Inner projections for a two-electron quantum dot

Two electrons in ℝ² have H = ½(p₁² + p₂² + r₁² + r₂²) + V in oscillator units, with V = 1/r at distance r. In effective atomic units that is ω = 1. E is the second level with relative angular momentum 0 (a singlet) and an unexcited centre of mass.

Bounds are rounded outwards (lower ones down, upper ones up). Gaps come from the printed numbers.

Write the state as f(r) times the free exp(−r²/4). On f, H = 2 + K + V, and means ⟨…⟩ have the weight r exp(−r²/2). Here Krᵏ = k rᵏ − k² rᵏ⁻², so Kr = −1/r + r, Kr² = −4 + 2r² and Kr³ = −9r + 3r³. Its levels are 0, 2, 4, 6, … ⟨Krᵏ⟩ = 0 and ⟨r⟩ = μ = √(π/2) ≈ 1.253314 give ⟨r⁻¹⟩ = μ, ⟨r²⟩ = 2, ⟨r³⟩ = 3μ, ⟨r⁴⟩ = 8, ⟨r⁵⟩ = 15μ, ⟨r⁶⟩ = 48 and ⟨r⁷⟩ = 105μ.

Schwarz's inequality gives V ≥ |g⟩⟨g|/⟨g²/V⟩ for any g. Choosing g = (K − ε)f makes this weaker repulsion solvable: it lifts as many of K's levels above ε as the quadratic form G = ⟨fg⟩ + ⟨g²/V⟩ has negative directions. Try f = 1 − (1/2)r², with Kf = 2 − r² and 1/V = r:
⟨f²⟩ = ⟨1 − r² + (1/4)r⁴⟩ = 1 − 2 + 2 = 1
⟨rf²⟩ = ⟨r − r³ + (1/4)r⁵⟩ = μ − 3μ + (15/4)μ = (7/4)μ.
So G ≈ 2.1933(ε − 2)² − 1.0000(ε − 2), negative from 2.000 to 2.456. Hence E − 2 ≥ 2.455.

At ε = 2.846, one of two levels must be lifted:
f = 1 + 1.03r − 0.518r² − 0.224r³
g = −1.03/r − 0.774 + 0.11462r + 0.438228r² − 0.034496r³
⟨fg⟩ ≈ ⟨−1.03/r − 1.8349 − 0.14906r + 1.18794r² + 0.530882r³ − 0.288208r⁴ − 0.0802941r⁵ + 0.0077271r⁶⟩ ≈ −2.3849
⟨g²/V⟩ ≈ ⟨1.0609/r + 1.59444 + 0.362959r − 1.08018r² − 0.594177r³ + 0.153859r⁴ + 0.184136r⁵ − 0.0302342r⁶ + 0.00118997r⁷⟩ ≈ 2.3825.
G ≈ −0.0024 < 0, so E − 2 ≥ 2.846. Bazley's projection on 2, 3, 4, 8 and 16 of K's eigenfunctions gives 2.574, 2.675, 2.714, 2.769 and 2.797.

Building f from the first n of 1, r, r², …, with Rayleigh–Ritz in the same, encloses E − 2. Gaps are relative to V's shift of this level, about 0.847.
n | lower | upper | gap | time
3 | 2.75 | 2.88 | 15% | 10 ms
4 | 2.84684 | 2.84701 | 0.020% | 10 ms
6 | 2.84698931 | 2.84698946 | 1.8×10⁻⁵% | 20 ms
8 | 2.84698944507 | 2.84698944551 | 5.2×10⁻⁸% | 30 ms
So 4.84698944507 ≤ E ≤ 4.84698944551.